Uncertainty principles compared for a sextic potential in two dimensions

(a) A particle in two dimensions has H = −∇² + V with V = 2r⁶ (ħ²/2m = 1). E₀ is its lowest energy. Find which inequalities for the kinetic energy T bound E₀, and how well.
(b) E₀ is its lowest energy with angular momentum ℓ = 2. The rest is as in (a).
(c) E₀ is its lowest energy with angular momentum ℓ = 3. The rest is as in (a).

Bounds are rounded outwards (lower ones down, upper ones up). Gaps and percentages come from the rounded numbers as printed.

(a) The ground state has no node, so work among radial states. Here ∇²ψ = ψ″ + ψ′/r, with weight r.

The radial field r^q has divergence (q + 1)r^(q − 1), so Cauchy–Schwarz gives 4T⟨r^(2q)⟩ ≥ (q + 1)²⟨r^(q − 1)⟩². The power means ⟨r^k⟩^(1/k) grow with k.

Hardy, q = −1. T ≥ 0, so H ≥ U = 2r⁶, and
  U = 2r⁶ ≥ 0
gives E₀ ≥ 0.

Coulomb, q = 0. With s = 1/⟨1/r⟩, T ≥ 1/(4s²), while ⟨r⁶⟩ ≥ s⁶. So ⟨H⟩ ≥ F = 2s⁶ + 1/(4s²), and
  s²(F − 11/15) = 2s⁸ − 11s²/15 + 1/4 = 2(s⁴ − 1/5)² + (4/5)(s² − 11/24)² + 7/3600 ≥ 0
gives E₀ ≥ 11/15 > 0.73.

Heisenberg, q = 1. With s = √⟨r²⟩, T ≥ 1/s², while ⟨r⁶⟩ ≥ s⁶. So ⟨H⟩ ≥ F = 2s⁶ + 1/s², and
  s²(F − 25/12) = 2s⁸ − 25s²/12 + 1 = 2(s⁴ − 5/12)² + (5/3)(s² − 5/8)² + 1/576 ≥ 0
gives E₀ ≥ 25/12 > 2.08.

Upper bound. The mean energy of any trial state is at least E₀. The state ψ = e^(−ar²/2) has ⟨rⁿ⁺²⟩/⟨rⁿ⟩ = (n + 2)/(2a), and kinetic energy a. So ⟨H⟩ = a + 12/a³, which has a minimum near a = 2.45, and a = 5/2 gives E₀ ≤ 5/2 + 96/125 = 817/250 < 3.27.

A more flexible state does better. Take ψ = (1 + 3r²/2)φ with φ = e^(−15r²/8), so that ψ′/φ = −45r³/8 − 3r/4. Averaging over the normalized φ², ⟨rⁿ⁺²⟩/⟨rⁿ⟩ = 2(n + 2)/15, so ⟨r²⟩ = 4/15, ⟨r⁴⟩ = 32/225, ⟨r⁶⟩ = 128/1125, ⟨r⁸⟩ = 2048/16875 and ⟨r¹⁰⟩ = 8192/50625. Then
  norm = ⟨9r⁴/4 + 3r² + 1⟩ = 8/25 + 4/5 + 1 = 53/25
  kinetic = ⟨2025r⁶/64 + 135r⁴/16 + 9r²/16⟩ = 18/5 + 6/5 + 3/20 = 99/20
  potential = ⟨9r¹⁰/2 + 6r⁸ + 2r⁶⟩ = 4096/5625 + 4096/5625 + 256/1125 = 9472/5625
and E₀ ≤ (99/20 + 9472/5625)/(53/25) < 3.13.

So 2.08 ≤ E₀ ≤ 3.13, a gap of 34% of the zero-point energy. Numerically (uncertified) E₀ ≈ 3.103. On the same scale the lower bounds 0.00, 0.73 and 2.08 miss it by 100%, 76% and 33%, and the upper bounds 3.27 and 3.13 by 5.4% and 0.87%.

(b) Writing ψ = r²e^(2iθ)f(r) makes f a radial function in 6 dimensions, with ∇²f = f″ + 5f′/r and weight r⁵.

The radial field r^q has divergence (q + 5)r^(q − 1), so Cauchy–Schwarz gives 4T⟨r^(2q)⟩ ≥ (q + 5)²⟨r^(q − 1)⟩².

Hardy, q = −1. T ≥ 4⟨1/r²⟩, so H ≥ U = 2r⁶ + 4/r², and
  r²(U − 59/10) = 2r⁸ − 59r²/10 + 4 = 2(r⁴ − 4/5)² + (16/5)(r² − 59/64)² + 3/6400 ≥ 0
gives E₀ ≥ 59/10 = 5.9.

Coulomb, q = 0. With s = 1/⟨1/r⟩, T ≥ 25/(4s²), while ⟨r⁶⟩ ≥ s⁶. So ⟨H⟩ ≥ F = 2s⁶ + 25/(4s²), and
  s²(F − 206/25) = 2s⁸ − 206s²/25 + 25/4 = 2(s⁴ − 1)² + 4(s² − 103/100)² + 4/625 ≥ 0
gives E₀ ≥ 206/25 = 8.24.

Heisenberg, q = 1. With s = √⟨r²⟩, T ≥ 9/s², while ⟨r⁶⟩ ≥ s⁶. So ⟨H⟩ ≥ F = 2s⁶ + 9/s², and
  s²(F − 65/6) = 2s⁸ − 65s²/6 + 9 = 2(s⁴ − 6/5)² + (24/5)(s² − 325/288)² + 643/86400 ≥ 0
gives E₀ ≥ 65/6 > 10.83.

Upper bound. The state f = e^(−ar²/2) has ⟨rⁿ⁺²⟩/⟨rⁿ⟩ = (n + 6)/(2a), and kinetic energy 3a. So ⟨H⟩ = 3a + 120/a³, which has a minimum near a = 3.31, and a = 7/2 gives E₀ ≤ 21/2 + 960/343 = 9123/686 < 13.30.

A more flexible state does better. Take f = (1 + 9r²/4)φ with φ = e^(−9r²/4), so that f′/φ = −81r³/8. Averaging over the normalized φ², ⟨rⁿ⁺²⟩/⟨rⁿ⟩ = (n + 6)/9, so ⟨r²⟩ = 2/3, ⟨r⁴⟩ = 16/27, ⟨r⁶⟩ = 160/243, ⟨r⁸⟩ = 640/729 and ⟨r¹⁰⟩ = 8960/6561. Then
  norm = ⟨81r⁴/16 + 9r²/2 + 1⟩ = 3 + 3 + 1 = 7
  kinetic = ⟨6561r⁶/64⟩ = 135/2
  potential = ⟨81r¹⁰/8 + 9r⁸ + 2r⁶⟩ = 1120/81 + 640/81 + 320/243 = 5600/243
and E₀ ≤ (135/2 + 5600/243)/7 = 44005/3402 < 12.94.

So 10.83 ≤ E₀ ≤ 12.94, a gap of 16% of the height above the bottom of the well. Numerically (uncertified) E₀ ≈ 12.870. On the same scale the lower bounds 5.90, 8.24 and 10.83 miss it by 54%, 36% and 16%, and the upper bounds 13.30 and 12.94 by 3.3% and 0.54%.

(c) Writing ψ = r³e^(3iθ)f(r) makes f a radial function in 8 dimensions, with ∇²f = f″ + 7f′/r and weight r⁷.

The radial field r^q has divergence (q + 7)r^(q − 1), so Cauchy–Schwarz gives 4T⟨r^(2q)⟩ ≥ (q + 7)²⟨r^(q − 1)⟩².

Hardy, q = −1. T ≥ 9⟨1/r²⟩, so H ≥ U = 2r⁶ + 9/r², and
  r²(U − 32/3) = 2r⁸ − 32r²/3 + 9 = r²(r² − 1)²(2r² + 4) + 6(r² − 11/9)² + 1/27 ≥ 0
gives E₀ ≥ 32/3 > 10.66.

Coulomb, q = 0. With s = 1/⟨1/r⟩, T ≥ 49/(4s²), while ⟨r⁶⟩ ≥ s⁶. So ⟨H⟩ ≥ F = 2s⁶ + 49/(4s²), and
  s²(F − 273/20) = 2s⁸ − 273s²/20 + 49/4 = 2(s⁴ − 7/5)² + (28/5)(s² − 39/32)² + 77/6400 ≥ 0
gives E₀ ≥ 273/20 = 13.65.

Heisenberg, q = 1. With s = √⟨r²⟩, T ≥ 16/s², while ⟨r⁶⟩ ≥ s⁶. So ⟨H⟩ ≥ F = 2s⁶ + 16/s², and
  s²(F − 133/8) = 2s⁸ − 133s²/8 + 16 = (s² − 5/4)²(2s⁴ + 5s² + 43/8) + 4(s² − 11/8)² + 5/128 ≥ 0
gives E₀ ≥ 133/8 > 16.62.

Upper bound. The state f = e^(−ar²/2) has ⟨rⁿ⁺²⟩/⟨rⁿ⟩ = (n + 8)/(2a), and kinetic energy 4a. So ⟨H⟩ = 4a + 240/a³, which has a minimum near a = 3.66, and a = 4 gives E₀ ≤ 16 + 15/4 = 79/4 = 19.75.

A more flexible state does better. Take f = (1 + 5r²)φ with φ = e^(−5r²/2), so that f′/φ = 5r − 25r³. Averaging over the normalized φ², ⟨rⁿ⁺²⟩/⟨rⁿ⟩ = (n + 8)/10, so ⟨r²⟩ = 4/5, ⟨r⁴⟩ = 4/5, ⟨r⁶⟩ = 24/25, ⟨r⁸⟩ = 168/125 and ⟨r¹⁰⟩ = 1344/625. Then
  norm = ⟨25r⁴ + 10r² + 1⟩ = 20 + 8 + 1 = 29
  kinetic = ⟨625r⁶ − 250r⁴ + 25r²⟩ = 600 − 200 + 20 = 420
  potential = ⟨50r¹⁰ + 20r⁸ + 2r⁶⟩ = 2688/25 + 672/25 + 48/25 = 3408/25
and E₀ ≤ (420 + 3408/25)/29 = 13908/725 < 19.19.

So 16.62 ≤ E₀ ≤ 19.19, a gap of 13% of the height above the bottom of the well. Numerically (uncertified) E₀ ≈ 19.088. On the same scale the lower bounds 10.66, 13.65 and 16.62 miss it by 44%, 28% and 13%, and the upper bounds 19.75 and 19.19 by 3.5% and 0.53%.